A positive trion, L = 1 with even parity: a lower bound from the local energy, built term by term

Particles 1, 2 and 3 move with masses 10, 10 and 1 and charges 1, 1 and −1, and their centre of mass is at rest. The distances of 1 and 2 from 3 are a and b, and from each other u. Throughout, ∇² stands for Σ∇ᵢ²/mᵢ and ∇f·∇g for Σ∇ᵢf·∇ᵢg/mᵢ, summed over the moving particles. E is the lowest level with orbital angular momentum 1 and even parity. In units with ħ = 1, in which the Coulomb energy of unit charges at unit distance is 1,
  H = −∇²/2 + V, with V = −1/a − 1/b + 1/u.
A large variational calculation gives E ≈ −0.116323 (computed), and the continuum for this symmetry starts at −5/44 (the symmetry rules out s orbitals). The task is to prove a lower bound without a basis set.

The configurations are |a − b| ≤ u ≤ a + b. The cosines of the triangle's angles at 1, 2 and 3 are c₁ = (a² + u² − b²)/(2au), c₂ = (b² + u² − a²)/(2bu) and c = (a² + b² − u²)/(2ab). The Cartesian coordinates x₁, y₁, x₂, y₂ are measured from 3. The lowest state with angular momentum 0 about the z axis is unique and has no nodes beyond those that its symmetry forces, so it is χ times a function of a, b and u that is symmetric in a and b, where χ = x₁y₂ − y₁x₂. As ∇²χ = 0, ∇²(χf) = χΔf, where Δf = ∇²f + 2∇χ·∇f/χ. Then
  |∇a|² = 11/10, |∇b|² = 11/10, |∇u|² = 1/5, ∇a·∇b = c, ∇a·∇u = c₁/10, ∇b·∇u = c₂/10, Δa = 22/(5a), Δb = 22/(5b), Δu = 4/(5u).

The local energy of φ = χ exp(−S) is
  W = Hφ/φ = V + ΔS/2 − |∇S|²/2.
For any state ψ of this form, integration by parts gives ⟨ψ|H − W|ψ⟩ = ∫|∇ψ − ψ∇φ/φ|²/2 ≥ 0, so E ≥ inf W (Barta's inequality). Here S must be finite inside the region. It may have cusps, but no kink across a surface, which would add a delta function to W. W is concave in the coefficients of S, so optimizing them is a convex problem with one constraint for each configuration, and only a few constraints are active. Adding a multiple of f to S changes W at the rate Δf/2 − ∇S·∇f. It can raise the best bound by at most its coefficient times the sum of these rates, weighted by the active constraints' Lagrange multipliers. Limits are for ε → 0⁺. Where W diverges, the constraint is that its leading coefficient is not negative, and the rates are those of that coefficient. The rates use the printed coefficients. Multipliers and optimized values are only computed. The multipliers add up to 1, apart from those where W diverges, and negligible ones are left out. “Proved” means that W ≥ the bound, with its denominators cleared, was verified rigorously for all configurations by Bernstein subdivision. Proved bounds are rounded down, and the gaps and their percentages come from the bounds and E as printed.

Start with S = α(a + b) + βu, for which
  W = (11α − 5)/(5a) + (11α − 5)/(5b) + (2β + 5)/(5u) − 11α²/10 − β²/10 − α²c − αβc₁/10 − αβc₂/10.
With β = 0 and α = 0.46, E ≥ −0.45 is proved, which leaves a gap of 0.33 to the computed E.
At the optimum, the active constraints are:
  (1) a = 1/ε + 10, b = 10, u = 1/ε (particle 1 far away, in line on the same side of 3): W → −2.1α² − 0.1β² + 0.22α − 0.1, multiplier 1
  (2) a = 10 + ε, b = ε, u = 10 (particle 2 at 3, in line on the same side of 3): εW → 2.2α − 1, multiplier 0.77
Constraint (1) lies on a = 1/ε + b, u = 1/ε, where
  W → (11α − 5)/(5b) − 21α²/10 − β²/10.

Each new term comes from a scan of simple ones, with constants sized from the variational wave function. Every candidate in turn is added, with all the coefficients roughly optimized, and one is picked by how much of the gap it closes, with a penalty for a long Δf. The other candidates shown are sampled afterwards, favouring those that gain, but leaving out any that beat it or nearly tie. Pairs of the candidates shown are tried too, though some may be skipped. A pair is kept only if it looks clearly better than those tried that include the term picked and have no tiny coefficient. The search also tries dropping a term that it added earlier, or changing any constant in it. These tries are reported only when they are adopted.

Round 1. About 120 candidates are tried for a term γf, including these:
  f = 1/(100 + a + b + u), Δf = −22/(5a(100 + a + b + u)²) − 22/(5b(100 + a + b + u)²) − 4/(5u(100 + a + b + u)²) + 2(12 + 10c + c₁ + c₂)/(5(100 + a + b + u)³).
  f = ab/(10 + a + b + u).
  f = 1/(10 + a + b + u), Δf = −22/(5a(10 + a + b + u)²) − 22/(5b(10 + a + b + u)²) − 4/(5u(10 + a + b + u)²) + 2(12 + 10c + c₁ + c₂)/(5(10 + a + b + u)³).
  f = a²/(10 + a) + b²/(10 + b), Δf = 11/(10 + a) − 44a/(5(10 + a)²) + 11a²/(5(10 + a)³) + 11/(10 + b) − 44b/(5(10 + b)²) + 11b²/(5(10 + b)³).
  f = ln(3 + a) + ln(3 + b), Δf = 22/(5a(3 + a)) − 11/(10(3 + a)²) + 22/(5b(3 + b)) − 11/(10(3 + b)²).
Two more from the sample are left out, because their weighted sums of rates are unreliable.
With all the coefficients optimized again:
  f | rates at (1), (2) | weighted sum | best γ | bound
  1/(100 + a + b + u) | 0, −0.00015 | −0.00012 | no gain (meaning under about 1% of what is left to gain)
  ab/(10 + a + b + u) | −0.37, 0.73 | 0.19 | no gain
  1/(10 + a + b + u) | 0, −0.0024 | −0.0018 | no gain
  a²/(10 + a) + b²/(10 + b) | −1.5, 0 | −1.5 | −0.76 | −0.18
  ln(3 + a) + ln(3 + b) | −0.061, 0.73 | 0.50 | 2.8 | −0.19
Keep a²/(10 + a) + b²/(10 + b), so that S = α(a + b) + βu + γ(a²/(10 + a) + b²/(10 + b)).
With γ = −0.8, β = 0.2 and α = 0.78, E ≥ −0.178 is proved, which leaves a gap of 0.062.
At the optimum, the active constraints are:
  (1) a = 11.6, b = 2.5, u = 9.1 (in line on the same side of 3): multiplier 0.72
  (2) a = 1/ε + 3, b = 3, u = 1/ε + 6 (particle 1 far away, in line on opposite sides of 3): multiplier 0.28
Constraint (2) lies on a = 1/ε + 0.5ℓ, b = 0.5ℓ, u = 1/ε + ℓ for some ℓ, where
  W → 2(11α − 5)/(5ℓ) + 11γ/(2(10 + 0.5ℓ)) − 11γℓ/(5(10 + 0.5ℓ)²) + 11γℓ²/(40(10 + 0.5ℓ)³) − (α + β + γ/2 + γℓ/(2(10 + 0.5ℓ)) − γℓ²/(8(10 + 0.5ℓ)²))²/10 − 21(γ − γℓ/(10 + 0.5ℓ) + 0.25γℓ²/(10 + 0.5ℓ)²)²/40.

Round 2. About 110 candidates are tried for a term δf, including these:
  f = ln(50 + a² + b²), Δf = 22/(50 + a² + b²) − 22a²/(5(50 + a² + b²)²) − 22b²/(5(50 + a² + b²)²) − 8abc/(50 + a² + b²)².
  f = ab/(10 + a + b + u).
  f = au/(100 + a + b + u) + bu/(100 + a + b + u).
  f = ln(5 + a + b), Δf = 22/(5a(5 + a + b)) + 22/(5b(5 + a + b)) − (11 + 10c)/(5(5 + a + b)²).
  f = b²/(a + u) + a²/(b + u), Δf = 11/(a + u) − 22b²/(5a(a + u)²) − 4b²/(5u(a + u)²) − 2b(10c + c₂)/(5(a + u)²) + b²(13 + 2c₁)/(5(a + u)³) + 11/(b + u) − 22a²/(5b(b + u)²) − 4a²/(5u(b + u)²) − 2a(10c + c₁)/(5(b + u)²) + a²(13 + 2c₂)/(5(b + u)³).
With all the coefficients optimized again:
  f | rates at (1), (2) | weighted sum | best δ | bound
  ln(50 + a² + b²) | −0.054, 0 | −0.039 | −0.76 | −0.157
  ab/(10 + a + b + u) | 0.050, 0.097 | 0.063 | 0.61 | −0.145
  au/(100 + a + b + u) + bu/(100 + a + b + u) | −0.017, 0.14 | 0.027 | 0.57 | −0.168
  ln(5 + a + b) | −0.021, 0 | −0.015 | −2.4 | −0.157
  b²/(a + u) + a²/(b + u) | −1.1, 0.80 | −0.57 | −0.14 | −0.140
Keep b²/(a + u) + a²/(b + u), so that S = α(a + b) + βu + γ(a²/(10 + a) + b²/(10 + b)) + δ(b²/(a + u) + a²/(b + u)).
With δ = −0.14, γ = −0.18, β = 0.05 and α = 0.49, E ≥ −0.141 is proved, which leaves a gap of 0.025.
At the optimum, the active constraints are:
  (1) a = 8.3, b = 3.4, u = 8.3 (78° apart as seen from 3): multiplier 0.85
  (2) a = 1/ε + 7, b = 7, u = 1/ε (particle 1 far away, in line on the same side of 3): multiplier 0.15

Round 3. About 110 candidates are tried for a term ηf, including these:
  f = au/(a + u) + bu/(b + u).
  f = (a − u)²/(5 + a + u) + (b − u)²/(5 + b + u).
  f = ab/(5 + a + b), Δf = 22a/(5b(5 + a + b)) + 22b/(5a(5 + a + b)) + 2c/(5 + a + b) − a(33 + 10c)/(5(5 + a + b)²) − b(33 + 10c)/(5(5 + a + b)²) + 2ab(11 + 10c)/(5(5 + a + b)³).
  f = au/(5 + a + u)² + bu/(5 + b + u)².
  f = ln(10 + (a − u)²) + ln(10 + (b − u)²).
  f = au/(10 + a + b + u) + bu/(10 + a + b + u).
  f = ln(20 + (a − b)²), Δf = 44(a − b)/(5a(20 + (a − b)²)) − 44(a − b)/(5b(20 + (a − b)²)) + 2(11 − 10c)/(5(20 + (a − b)²)) + 4(10c − 11)(a − b)²/(5(20 + (a − b)²)²).
With all the coefficients optimized again:
  f | rates at (1), (2) | weighted sum | best η | bound
  au/(a + u) + bu/(b + u) | 0.0017, −0.40 | −0.059 | −0.25 | −0.1321
  (a − u)²/(5 + a + u) + (b − u)²/(5 + b + u) | 0.068, 0.79 | 0.18 | 0.053 | −0.1339
  ab/(5 + a + b) | 0.028, −0.26 | −0.015 | −0.23 | −0.1385
  au/(5 + a + u)² + bu/(5 + b + u)² | −0.0012, 0 | −0.0010 | −2.8 | −0.1382
  ln(10 + (a − u)²) + ln(10 + (b − u)²) | 0.055, −0.15 | 0.024 | 0.025 | −0.1393
  au/(10 + a + b + u) + bu/(10 + a + b + u) | 0.0058, −0.20 | −0.025 | −0.45 | −0.1335
  ln(20 + (a − b)²) | −0.040, 0 | −0.034 | −0.022 | −0.1392
Keep au/(a + u) + bu/(b + u), so that S = α(a + b) + βu + γ(a²/(10 + a) + b²/(10 + b)) + δ(b²/(a + u) + a²/(b + u)) + η(au/(a + u) + bu/(b + u)).
With η = −0.25, δ = −0.18, γ = −0.18, β = 0.07 and α = 0.608, E ≥ −0.1322 is proved, which leaves a gap of 0.016.

So far, S = 0.608(a + b) + 0.07u − 0.18(a²/(10 + a) + b²/(10 + b)) − 0.18(b²/(a + u) + a²/(b + u)) − 0.25(au/(a + u) + bu/(b + u))
gives E ≥ −0.1322. The gap is 4.8% of the first one, and 590% of the binding energy. Optimized, all the terms give −0.1321, and leaving out one that was added earlier would give:
  without a²/(10 + a) + b²/(10 + b): −0.265
  without b²/(a + u) + a²/(b + u): −0.168

The search went further. Those steps are left out, as each gained little or was not proved, but they did lead to a better bound. The best one proved is E ≥ −0.1283, which leaves a gap of 0.012, and comes from
  S = 0.58(a + b) + 0.08u − 0.17(a²/(10 + a) + b²/(10 + b)) − 0.165(b²/(a + u) + a²/(b + u)) − 0.25(au/(a + u) + bu/(b + u)) − 0.14 ln(50 + (a − b)²) + 0.1(ln(30 + a²) + ln(30 + b²)).